Stretching zero-point energy of 2-methyloxetane

Consider the 8 bonds to hydrogen of 2-methyloxetane (SMILES CC1CCO1), leaving out all other motion: 1 is C–H (1.102 Å, a = 1.93 Å⁻¹); 2 is C–H (1.103 Å, a = 1.93 Å⁻¹); 3 is C–H (1.102 Å, a = 1.94 Å⁻¹); 4 is C–H (1.108 Å, a = 2 Å⁻¹); 5 is C–H (1.105 Å, a = 1.98 Å⁻¹); 6 is C–H (1.107 Å, a = 1.99 Å⁻¹); 7 is C–H (1.099 Å, a = 1.94 Å⁻¹); 8 is C–H (1.100 Å, a = 1.95 Å⁻¹). With Δrᵢ a bond's extension and aᵢ its Morse parameter, let xᵢ = aᵢΔrᵢ ∈ ℝ, pᵢ = −i∂/∂xᵢ and yᵢ = 1 − exp(−xᵢ). Wilson's kinetic matrix and B3LYP/def2-SVP force constants, rounded and without couplings under 0.4%, give symmetric matrices g and f. In cm⁻¹, H = p·gp + y·fy, with

p·gp = 67.5(p₁² + p₂²) + 68.2(p₃² + p₇²) + 72.5p₄² + 71.1p₅² + 71.8p₆² + 68.9p₈² − 3.3(p₁p₂ + p₁p₃) − 3.4p₂p₃ − 3.5(p₅p₆ + p₇p₈),
y·fy = 35700y₁² + 35500y₂² + 35300y₃² + 31100y₄² + 32800y₅² + 32000y₆² + 35600y₇² + 34900y₈² + 300y₁y₃ + 840y₅y₆ + 430y₇y₈.

Bound its lowest eigenvalue E. All claims are about this model, not about experiment.

Bounds, including any figure marked "at least", are rounded outwards (lower ones down, upper ones up); within lower bounds, ε and d·η/2 are rounded up, and the bonds' energies down. The percentages below come from the printed numbers.

Uncoupled, each bond would be a Morse oscillator with energy √(gᵢᵢfᵢᵢ) − gᵢᵢ/4, in all 1535.4619 + 1531.1076 + 1534.5492 + 1483.4575 + 1509.3399 + 1497.8336 + 1541.1284 + 1533.4555 = 12166.3336. Since |2gᵢⱼpᵢpⱼ| ≤ ε(gᵢᵢpᵢ² + gⱼⱼpⱼ²) for ε = |gᵢⱼ|/√(gᵢᵢgⱼⱼ), and likewise for f, paying for the cross terms leaves the shares (0.95, 0.949, 0.949, 1, 0.975, 0.975, 0.974, 0.974) of the gᵢᵢ and (0.995, 1, 0.995, 1, 0.987, 0.987, 0.993, 0.993) of the fᵢᵢ. So E ≥ 1493.21 + 1491.97 + 1491.55 + 1483.45 + 1480.74 + 1469.45 + 1515.79 + 1508.24 = 11934.4, and with one quantum in bond 6 the next level is at least 14768.3.

Completing a square with any vector field F(x) gives p·gp ≥ div F − F·g⁻¹F. Take F = N(y − η) for a matrix N with diagonal d, so that div F = Σdᵢ(1 − yᵢ), and put η = f⁻¹d/2. What remains is a quadratic form, and

E ≥ tr N − d·η/2 whenever f − Nᵀg⁻¹N ⪰ 0.

For N = diag(1517.2, 1509.1, 1516, 1501.5, 1518, 1506.7, 1542.8, 1535.3) that matrix has the pivots 1560, 1250, 4.54, 3.42, 371, 5.18, 676, 7.51, and E ≥ 12146.6 − 134.67. The choice N = √(gf) makes the matrix vanish. Its trace is half the sum of the harmonic frequencies 3003.2, 3021.5, 3027.8, 3063.2, 3077.3, 3134.8, 3139.6, 3139.6, which before their rounding is at least 12303.535. It has d = (1552.06, 1547.74, 1551.32, 1501.58, 1526.85, 1515.52, 1557.98, 1550.49) and η = (0.0216, 0.0218, 0.0219, 0.0241, 0.0230, 0.0234, 0.0217, 0.0221), whose unrounded values give d·η/2 ≤ 138.079.

From above, take the product of exp(−bᵢ(1 − mᵢ)xᵢ + bᵢyᵢ), with b = (23, 22.93, 22.75, 20.71, 21.48, 21.11, 22.85, 22.51) and means ⟨y⟩ = m = (0.0216, 0.0218, 0.0219, 0.0241, 0.023, 0.0234, 0.0218, 0.0221). Its energy is 6014.63 (kinetic) + 6014.36 (variances) + 138.16 (m·fm). Ritz's method multiplies it by polynomials in y. Each distance below is to the best opposite bound, 12165.469625 or 12165.469626, relative to the anharmonic correction 138.079.

method | bound | distance | time
N diagonal | ≥ 12011.93 | 111% | 30 ms
N on bonds that meet (18 entries) | ≥ 12165.456 | 0.0099% | 30 ms
N full (64 entries) | ≥ 12165.456 | 0.0099% | 9 ms
degree 0 (1 function) | ≤ 12167.2 | 1.3% | 40 ms
degree 2 (45 functions) | ≤ 12165.496 | 0.019% | 50 ms
degree 4 (495 functions) | ≤ 12165.469664 | 2.8×10⁻⁵% | 70 ms
degree 6 (3003 functions) | ≤ 12165.469626 | 7.2×10⁻⁷% | 100 ms

Temple's inequality, with the variance 0.002517 at degree 6 and the next level's bound 14768.3, gives E ≥ 12165.469625. That beats the full N. So 12165.469625 ≤ E ≤ 12165.469626 for 2-methyloxetane, and the uncoupled value is too high by at least 0.86.

Forcing some entries of N to zero, and maximizing its trace again, shows what the 5 kinds of pair with the largest |NᵢⱼNⱼᵢ| are worth; the loss is the fall in the lower bound. Couplings are relative to the geometric mean of the diagonal, and the correlation of the y's is the Ritz state's.

pairs | bonds | in g | in f | correlation | loss
(2,3) | C–H, C–H | −0.025 | 0 | −0.012 | 38
(1,2) | C–H, C–H | −0.024 | 0 | −0.012 | 37
(1,3) | C–H, C–H | −0.024 | 0.004 | −0.014 | 31
(7,8) | C–H, C–H | −0.026 | 0.006 | −0.016 | 30
(5,6) | C–H, C–H | −0.024 | 0.013 | −0.019 | 17

For other masses, recalculate the full N, and the Ritz value at degree 6 with b and m adapted to the new g. A deuteron on bond 1 makes g₁₁ = 36.37 and 11760.064 ≤ E ≤ 11760.079. A deuteron on bond 2 makes g₂₂ = 36.37 and 11761.263 ≤ E ≤ 11761.279. A deuteron on bond 3 makes g₃₃ = 36.75 and 11760.377 ≤ E ≤ 11760.392. A deuteron on bond 4 makes g₄₄ = 39.07 and 11774.536 ≤ E ≤ 11774.550. A deuteron on bond 5 makes g₅₅ = 38.34 and 11767.659 ≤ E ≤ 11767.674. A deuteron on bond 6 makes g₆₆ = 38.71 and 11770.645 ≤ E ≤ 11770.660. A deuteron on bond 7 makes g₇₇ = 36.75 and 11758.735 ≤ E ≤ 11758.749. A deuteron on bond 8 makes g₈₈ = 37.12 and 11760.701 ≤ E ≤ 11760.716. In this model deuterium therefore prefers bond 7 (C–H), by at least 1.3 cm⁻¹.

Gaps and ratios use the printed bounds unless stated. Intermediate decimals and uncertified values are each rounded from full precision. The final lower bound is from Temple's inequality.